An angle-dependent inverse-square term in two dimensions

(a) In polar coordinates in two dimensions, let K = −∇² − 2/r + V(θ)/r² with V = 3 − (1/2) cos 2θ + (1/20) cos 3θ (ħ²/2m = 1). Decide whether K is bounded below, and if so enclose its lowest energy E₀.
(b) As in (a), with V = 3 − (1/2) cos 2θ + cos 3θ.
(c) As in (a), with V = 3 − (1/2) cos 2θ + 2 cos 3θ.

Bounds are rounded outwards (lower ones down, upper ones up). Gaps and percentages come from the rounded numbers as printed.

(a) Let Λ be the lowest level of the angular operator H = −d²/dθ² + V. The radial problem has Λ/r², so by Hardy's inequality K is bounded below if Λ > 0, and not if Λ < 0. The ground state of H has no node, so work among states even in θ. With c = cos θ ∈ [−1, 1], V = c³/5 − c² − 3c/20 + 7/2.

For real W(θ), integrating ‖ψ′ + Wψ‖² by parts gives H = A†A + U, with A = d/dθ + W and U = V + W′ − W². As A†A ≥ 0, Λ ≥ inf U, and a number lies under U if the difference can be written with no negative term. With W = ac sin θ, U = a²c⁴ + c³/5 + (−a² + 2a − 1)c² − 3c/20 + 7/2 − a, and inf U is largest near a = 0.461. For W = (9c/20) sin θ,
  W′ = 9c²/10 − 9/20 and W² = 81c²/400 − 81c⁴/400
  U = 81c⁴/400 + c³/5 − 121c²/400 − 3c/20 + 61/20
  U − 29/10 = (c + 1)[(c − 2/3)²(81c/400 + 189/800) + (1/32)(c − 6/5)²] ≥ 0
so Λ ≥ 29/10 = 2.9.

Take ψ = 1 + c²/3, so that ψ′ = −(2c/3) sin θ. Averaging over the normalized measure, ⟨cⁿ⁺²⟩/⟨cⁿ⟩ = (n + 1)/(n + 2) and odd moments vanish, so ⟨c²⟩ = 1/2, ⟨c⁴⟩ = 3/8 and ⟨c⁶⟩ = 5/16. Then
  norm = ⟨c⁴/9 + 2c²/3 + 1⟩ = 1/24 + 1/3 + 1 = 11/8
  kinetic = ⟨−4c⁴/9 + 4c²/9⟩ = −1/6 + 2/9 = 1/18
  potential = ⟨c⁷/45 − c⁶/9 + 7c⁵/60 − 5c⁴/18 + c³/10 + 4c²/3 − 3c/20 + 7/2⟩ = −5/144 − 5/48 + 2/3 + 7/2 = 145/36
and Λ ≤ (1/18 + 145/36)/(11/8) = 98/33 < 2.9697.

So K is bounded below. Its Friedrichs extension has E₀ = −4/(1 + 2√Λ)², which increases with Λ: E₀ ≥ −4/(1 + 2√(29/10))² = −4/(1 + √290/5)² > −0.2061 and E₀ ≤ −4/(1 + 2√(98/33))² < −0.2023.

So −0.2061 ≤ E₀ ≤ −0.2023, a gap of 1.9% of the binding energy. Numerically (uncertified) E₀ ≈ −0.20235. On the same scale the lower bound misses it by 1.9%, and the upper by 0.025%.

(b) With c = cos θ ∈ [−1, 1], V = 4c³ − c² − 3c + 7/2.

With W = (kc² + bc + a) sin θ, U = k²c⁶ + 2bkc⁵ + (2ak + b² − k²)c⁴ + (2ab − 2bk + 3k + 4)c³ + (a² − 2ak − b² + 2b − 1)c² + (−2ab + a − 2k − 3)c − a² − b + 7/2, and inf U is largest near a = 0.143, b = 0.459 and k = −1.15. For W = (−6c²/5 + c/2 + 1/8) sin θ,
  W′ = −18c³/5 + c² + 101c/40 − 1/2 and W² = −36c⁶/25 + 6c⁵/5 + 149c⁴/100 − 53c³/40 − 21c²/320 + c/8 + 1/64
  U = 36c⁶/25 − 6c⁵/5 − 149c⁴/100 + 69c³/40 + 21c²/320 − 3c/5 + 191/64
  U − 69/25 = (c − 3/4)²[(36/25)(c² + c/3 − 5/12)² + (9/50)(c + 59/72)² + 31/5760] + (1/64)(c + 3/4)² + 101/25600 ≥ 0
so Λ ≥ 69/25 = 2.76.

Take ψ = 1 + c/3, so that ψ′ = −(1/3) sin θ. Averaging over the normalized measure, ⟨cⁿ⁺²⟩/⟨cⁿ⟩ = (n + 1)/(n + 2) and odd moments vanish, so ⟨c²⟩ = 1/2 and ⟨c⁴⟩ = 3/8. Then
  norm = ⟨c²/9 + 2c/3 + 1⟩ = 1/18 + 1 = 19/18
  kinetic = ⟨−c²/9 + 1/9⟩ = −1/18 + 1/9 = 1/18
  potential = ⟨4c⁵/9 + 23c⁴/9 + 3c³ − 47c²/18 − 2c/3 + 7/2⟩ = 23/24 − 47/36 + 7/2 = 227/72
and Λ ≤ (1/18 + 227/72)/(19/18) = 231/76 < 3.0395.

So K is bounded below. Its Friedrichs extension has E₀ = −4/(1 + 2√Λ)², which increases with Λ: E₀ ≥ −4/(1 + 2√(69/25))² = −4/(1 + 2√69/5)² > −0.2141 and E₀ ≤ −4/(1 + 2√(231/76))² < −0.1986.

So −0.2141 ≤ E₀ ≤ −0.1986, a gap of 7.5% of the binding energy. Numerically (uncertified) E₀ ≈ −0.20557. On the same scale the lower bound misses it by 4.1%, and the upper by 3.4%.

(c) With c = cos θ ∈ [−1, 1], V = 8c³ − c² − 6c + 7/2.

With W = (kc² + bc + a) sin θ, U = k²c⁶ + 2bkc⁵ + (2ak + b² − k²)c⁴ + (2ab − 2bk + 3k + 8)c³ + (a² − 2ak − b² + 2b − 1)c² + (−2ab + a − 2k − 6)c − a² − b + 7/2, and inf U is largest near a = 0.323, b = 0.466 and k = −2.07. For W = (−21c²/10 + c/2 + 3/10) sin θ,
  W′ = −63c³/10 + c² + 9c/2 − 1/2 and W² = −441c⁶/100 + 21c⁵/10 + 271c⁴/50 − 12c³/5 − 11c²/10 + 3c/10 + 9/100
  U = 441c⁶/100 − 21c⁵/10 − 271c⁴/50 + 41c³/10 + 11c²/10 − 9c/5 + 291/100
  U − 12/5 = (c − 2/3)²[(441/100)(c² + 3c/7 − 5/12)² + (21/40)(c + 5/6)² + 6559/696000] + (243/3625)(c + 37/162)² ≥ 0
so Λ ≥ 12/5 = 2.4.

Take ψ = 1 + c/2, so that ψ′ = −(1/2) sin θ. Averaging over the normalized measure, ⟨cⁿ⁺²⟩/⟨cⁿ⟩ = (n + 1)/(n + 2) and odd moments vanish, so ⟨c²⟩ = 1/2 and ⟨c⁴⟩ = 3/8. Then
  norm = ⟨c²/4 + c + 1⟩ = 1/8 + 1 = 9/8
  kinetic = ⟨−c²/4 + 1/4⟩ = −1/8 + 1/4 = 1/8
  potential = ⟨2c⁵ + 31c⁴/4 + 11c³/2 − 49c²/8 − 5c/2 + 7/2⟩ = 93/32 − 49/16 + 7/2 = 107/32
and Λ ≤ (1/8 + 107/32)/(9/8) = 37/12 < 3.084.

So K is bounded below. Its Friedrichs extension has E₀ = −4/(1 + 2√Λ)², which increases with Λ: E₀ ≥ −4/(1 + 2√(12/5))² = −4/(1 + 4√15/5)² > −0.239 and E₀ ≤ −4/(1 + 2√(37/12))² = −4/(1 + √111/3)² < −0.196.

So −0.239 ≤ E₀ ≤ −0.196, a gap of 20% of the binding energy. Numerically (uncertified) E₀ ≈ −0.2158. On the same scale the lower bound misses it by 11%, and the upper by 9.2%.